Concavity in a coupling for Rydberg atoms with blockade on two tetrahedra that share a corner

The bonds ⟨ij⟩ are 1–2, 1–3, 1–4, 2–3, 2–4, 3–4, 4–5, 4–6, 4–7, 5–6, 5–7, 6–7. Each atom is 0 or 1 (excited, at energy δ), and bonded atoms are never both excited. Each allowed flip has amplitude −g. Bound the lowest eigenvalue E(δ) over the whole range given, and at its midpoint the ground-state mean O of dH/dδ, which is the number of excited sites.
  (a) g = 1; −5 ≤ δ ≤ −3
  (b) g = 1; 1 ≤ δ ≤ 3
  (c) g = 3; −6 ≤ δ ≤ −2
  (d) g = 1; 0 ≤ δ ≤ 2

Bounds are rounded outwards (lower ones down, upper ones up). Percentages come from the rounded numbers as printed.

(a) No off-diagonal element is positive, so by Perron–Frobenius some ground state is nonnegative and has every symmetry. Up to the site permutations (1 5 2 6 3 7) and (1 2), the amplitudes (with their weights) are ψ₁ on 0000000 (1), ψ₂ on 1000000 (6), ψ₃ on 0001000 (1), ψ₄ on 1000100 (9). The weight w counts the configurations that share an amplitude. H is symmetric for the squared norm Σ wψ², and ⟨H⟩ = Σ wψ(Hψ)/Σ wψ². On the amplitudes, H acts as
  (Hψ)₁ = −6ψ₂ − ψ₃
  (Hψ)₂ = −ψ₁ + δψ₂ − 3ψ₄
  (Hψ)₃ = −ψ₁ + δψ₃
  (Hψ)₄ = −2ψ₂ + 2δψ₄

For any positive ψ, the lowest level is a weighted average of the entry-by-entry ratios Hψ/ψ, as the overlap of ψ with that nonnegative ground state shows. So the least ratio is a lower bound (Barta). Barta's bound at the two ends:
  at δ = −5, ψ = (14, 25, 3, 46) gives Hψ = (−153, −277, −29, −510) and E ≥ −255/23 ≥ −11.09
  at δ = −3, ψ = (32, 39, 7, 49) gives Hψ = (−241, −296, −53, −372) and E ≥ −372/49 ≥ −7.60
A minimum of linear functions is concave, so in between E lies above the chord through these bounds: E ≥ −2.365 + 1.745δ.

The trial state (6, 9, 1, 14) gives
  E ≤ [−330 − 2592 − 6 − 2268 + (486 + 1 + 3528)δ]/(36 + 486 + 1 + 1764) = (−5196 + 4015δ)/2287,
so −9.345 ≤ E(−4) ≤ −9.29. The midpoint's ground state is a trial state at both ends, so E(midpoint ± s) ≤ E(midpoint) ± sO. Thus (−7.6 + 9.29) ≤ O ≤ (−9.29 + 11.09), or 1.690 ≤ O ≤ 1.800. Numerically (uncertified) E(−4) ≈ −9.294 and O ≈ 1.754, so the range is 6.3% of |O|.

(b) Now
  (Hψ)₁ = −6ψ₂ − ψ₃
  (Hψ)₂ = −ψ₁ + δψ₂ − 3ψ₄
  (Hψ)₃ = −ψ₁ + δψ₃
  (Hψ)₄ = −2ψ₂ + 2δψ₄

Barta's bound at the two ends:
  at δ = 1, ψ = (56, 23, 15, 10) gives Hψ = (−153, −63, −41, −26) and E ≥ −63/23 ≥ −2.74
  at δ = 3, ψ = (59, 15, 13, 4) gives Hψ = (−103, −26, −20, −6) and E ≥ −103/59 ≥ −1.75
The chord gives E ≥ −3.235 + 0.495δ.

The trial state (9, 3, 2, 1) gives
  E ≤ [−180 − 216 − 18 − 54 + (54 + 4 + 18)δ]/(81 + 54 + 4 + 9) = (−468 + 76δ)/148,
so −2.245 ≤ E(2) ≤ −2.13. The ends then give (−1.75 + 2.13) ≤ O ≤ (−2.13 + 2.74), or 0.380 ≤ O ≤ 0.610. Numerically E(2) ≈ −2.139 and O ≈ 0.484, so the range is 48% of |O|.

(c) Now
  (Hψ)₁ = −18ψ₂ − 3ψ₃
  (Hψ)₂ = −3ψ₁ + δψ₂ − 9ψ₄
  (Hψ)₃ = −3ψ₁ + δψ₃
  (Hψ)₄ = −6ψ₂ + 2δψ₄

Barta's bound at the two ends:
  at δ = −6, ψ = (60, 57, 15, 56) gives Hψ = (−1071, −1026, −270, −1014) and E ≥ −507/28 ≥ −18.11
  at δ = −2, ψ = (53, 35, 15, 24) gives Hψ = (−675, −445, −189, −306) and E ≥ −51/4 = −12.75
The chord gives E ≥ −10.07 + 1.34δ.

The trial state (15, 12, 4, 10) gives
  E ≤ [−3420 − 9720 − 180 − 6480 + (864 + 16 + 1800)δ]/(225 + 864 + 16 + 900) = (−19800 + 2680δ)/2005,
so −15.430 ≤ E(−4) ≤ −15.22. The ends then give (−12.75 + 15.22)/2 ≤ O ≤ (−15.22 + 18.11)/2, or 1.235 ≤ O ≤ 1.445. Numerically E(−4) ≈ −15.222 and O ≈ 1.335, so the range is 16% of |O|.

(d) Now
  (Hψ)₁ = −6ψ₂ − ψ₃
  (Hψ)₂ = −ψ₁ + δψ₂ − 3ψ₄
  (Hψ)₃ = −ψ₁ + δψ₃
  (Hψ)₄ = −2ψ₂ + 2δψ₄

Barta's bound at the two ends:
  at δ = 0, ψ = (59, 32, 17, 18) gives Hψ = (−209, −113, −59, −64) and E ≥ −32/9 ≥ −3.56
  at δ = 2, ψ = (19, 6, 5, 2) gives Hψ = (−41, −13, −9, −4) and E ≥ −13/6 ≥ −2.17
The chord gives E ≥ −3.56 + 0.695δ.

The trial state (12, 5, 3, 2) gives
  E ≤ [−396 − 540 − 36 − 180 + (150 + 9 + 72)δ]/(144 + 150 + 9 + 36) = (−1152 + 231δ)/339,
so −2.865 ≤ E(1) ≤ −2.71. The ends then give (−2.17 + 2.71) ≤ O ≤ (−2.71 + 3.56), or 0.540 ≤ O ≤ 0.850. Numerically E(1) ≈ −2.720 and O ≈ 0.688, so the range is 45% of |O|.